4 to 24 fermions held together by a Coulomb-plus-linear potential

N identical fermions move in the three-dimensional continuum at zero total momentum, with H = Σpᵢ²/2m + Σv(rᵢⱼ) over all pairs and v(r) = r − 2/r. Units are ħ = m = 1. They have two spin states. Bound the bottom E of the spectrum when these hold 3 + 1, 8 + 1 or 20 + 4 particles.

Bounds are rounded outwards (lower ones down, upper ones up), with each boson energy in the summary rounded up. Gaps come from the printed numbers.

Pairs. At zero total momentum H is the sum over pairs of ap² + v with a = 2/N (Hall–Post), so an even pair is above that operator's lowest even level, and an odd pair above its lowest odd one. Even pairs outnumber odd ones by at most Σ(column − row) over the Young diagram whose columns are the spin populations.
Stars. H is also half the sum, over each choice of a central particle, of the others moving independently around it in ap² + v with a = 1/(N − 1) (Lévy-Leblond). They must fill its levels by Pauli's rule. Let Fₙ be the sum of the lowest n states; labels such as 1p count the levels within a partial wave. A spin state with n particles then contributes [(N − n)Fₙ + nFₙ₋₁]/2.
Upper bounds come from determinants of oscillator orbitals, the lowest being exp(−r²/2s), filled in the order x, y, z, xx, xy, xz, yy, …. With Q quanta, their internal kinetic energy is (Q + (3/2)(N − 1))/2s, and their potential energy is a sum of Talmi integrals Iₖ, the means of v in the densities r²ᵏ exp(−r²/2s). As v is concave in r², any tangent α + λr² lies above it, and that solvable problem bounds E from the same side (envelope theory).

N = 3 + 1. At a = 1/2 the even and odd levels are at least −1.315 and 1.167. The diagram gives −2, so at least 4 of the 6 pairs are odd, and E ≥ 2 × (−1.315) + 4 × 1.167 ≥ 2.038. At a = 1/3 the lowest states are at or above −2.523 (1s) and 0.521 (1p ×3), so E ≥ 0.5 F₃ + 1.5 F₂ + 1.5 F₁ = 0.5 × (−1.481) + 1.5 × (−2.002) + 1.5 × (−2.523) ≥ −7.528. The determinant has Q = 2 and ⟨H⟩ = 3.25/s + 2I₀ + 4I₁. At s = 0.33, I₀, I₁, … ≈ −1.8612, −0.62965, so ⟨H⟩ ≈ 9.8485 − 6.2410 and E ≤ 3.608. The tangent at r = 1.28 has α ≈ −1.7038 and λ ≈ 0.86746, so E ≤ 6α + 6.5√(8λ) ≤ 6.901.

N = 8 + 1. At a = 2/9 the even and odd levels are at least −4.175 and −0.185. The diagram gives −27, so on average at least 31.5 of the 36 pairs are odd, and E ≥ 4.5 × (−4.175) + 31.5 × (−0.185) ≥ −24.7. At a = 1/8 the lowest states are at or above −7.814 (1s), −1.419 (1p ×3), −1.299 (2s) and 0.176 (1d ×5), so E ≥ 0.5 F₈ + 4 F₇ + 4 F₁ = 0.5 × (−12.842) + 4 × (−13.018) + 4 × (−7.814) ≥ −89.8. The determinant has Q = 11 and ⟨H⟩ = 11.5/s + (15/4)I₀ + (117/4)I₁ − (45/4)I₂ + (57/4)I₃. At s = 0.187, I₀, I₁, … ≈ −3.000, −1.540, −0.8640, −0.4251, so ⟨H⟩ ≈ 61.5 − 52.6 and E ≤ 8.9. The tangent at r = 1.12 has α ≈ −2.119 and λ ≈ 1.158, so E ≤ 36α + 23√(18λ) ≤ 28.8.

N = 20 + 4. At a = 1/12 the even and odd levels are at least −11.88 and −2.60. The diagram gives −192, so at least 234 of the 276 pairs are odd, and E ≥ 42 × (−11.88) + 234 × (−2.60) ≥ −1108. At a = 1/23 the lowest states are at or above −22.94 (1s), −5.54 (1p ×3), −5.50 (2s), −2.12 (1d ×5), −2.04 (2p ×3), −2.00 (3s) and −0.74 (1f ×7), so E ≥ 2 F₂₀ + 10 F₁₉ + 10 F₄ + 2 F₃ = 2 × (−68.22) + 10 × (−67.48) + 10 × (−39.56) + 2 × (−34.02) ≥ −1275. The determinant has Q = 48 and ⟨H⟩ = 41.25/s + (735/32)I₀ + (6057/32)I₁ − (2655/16)I₂ + (4935/16)I₃ − (5985/32)I₄ + (3465/32)I₅. At s = 0.0697, I₀, I₁, … ≈ −5.6231, −3.4679, −2.5496, −1.9928, −1.6002, −1.2991, so ⟨H⟩ ≈ 591.8 − 818.5 and E ≤ −226. The tangent at r = 0.809 has α ≈ −3.304 and λ ≈ 2.507, so E ≤ 276α + 82.5√(48λ) ≤ −6.

Summary. The first bound puts every pair in the even level. The gap is between the best lower bound and the upper one, relative to the trial state's kinetic energy.
N | no Pauli rule | parity | stars | upper bound | gap
3 + 1 | −7.890 | 2.038 | −7.528 | 3.608 | 16% (parity)
8 + 1 | −150.3 | −24.7 | −89.8 | 8.9 | 55% (parity)
20 + 4 | −3279 | −1108 | −1275 | −226 | 149% (parity)
Subtracting the energy of a Gaussian state of as many bosons proves that antisymmetry costs at least 2.038 + 6.045 = 8.083 for N = 4, −24.7 + 125.7 = 101.0 for N = 9 and −1108 + 2776 = 1668 for N = 24.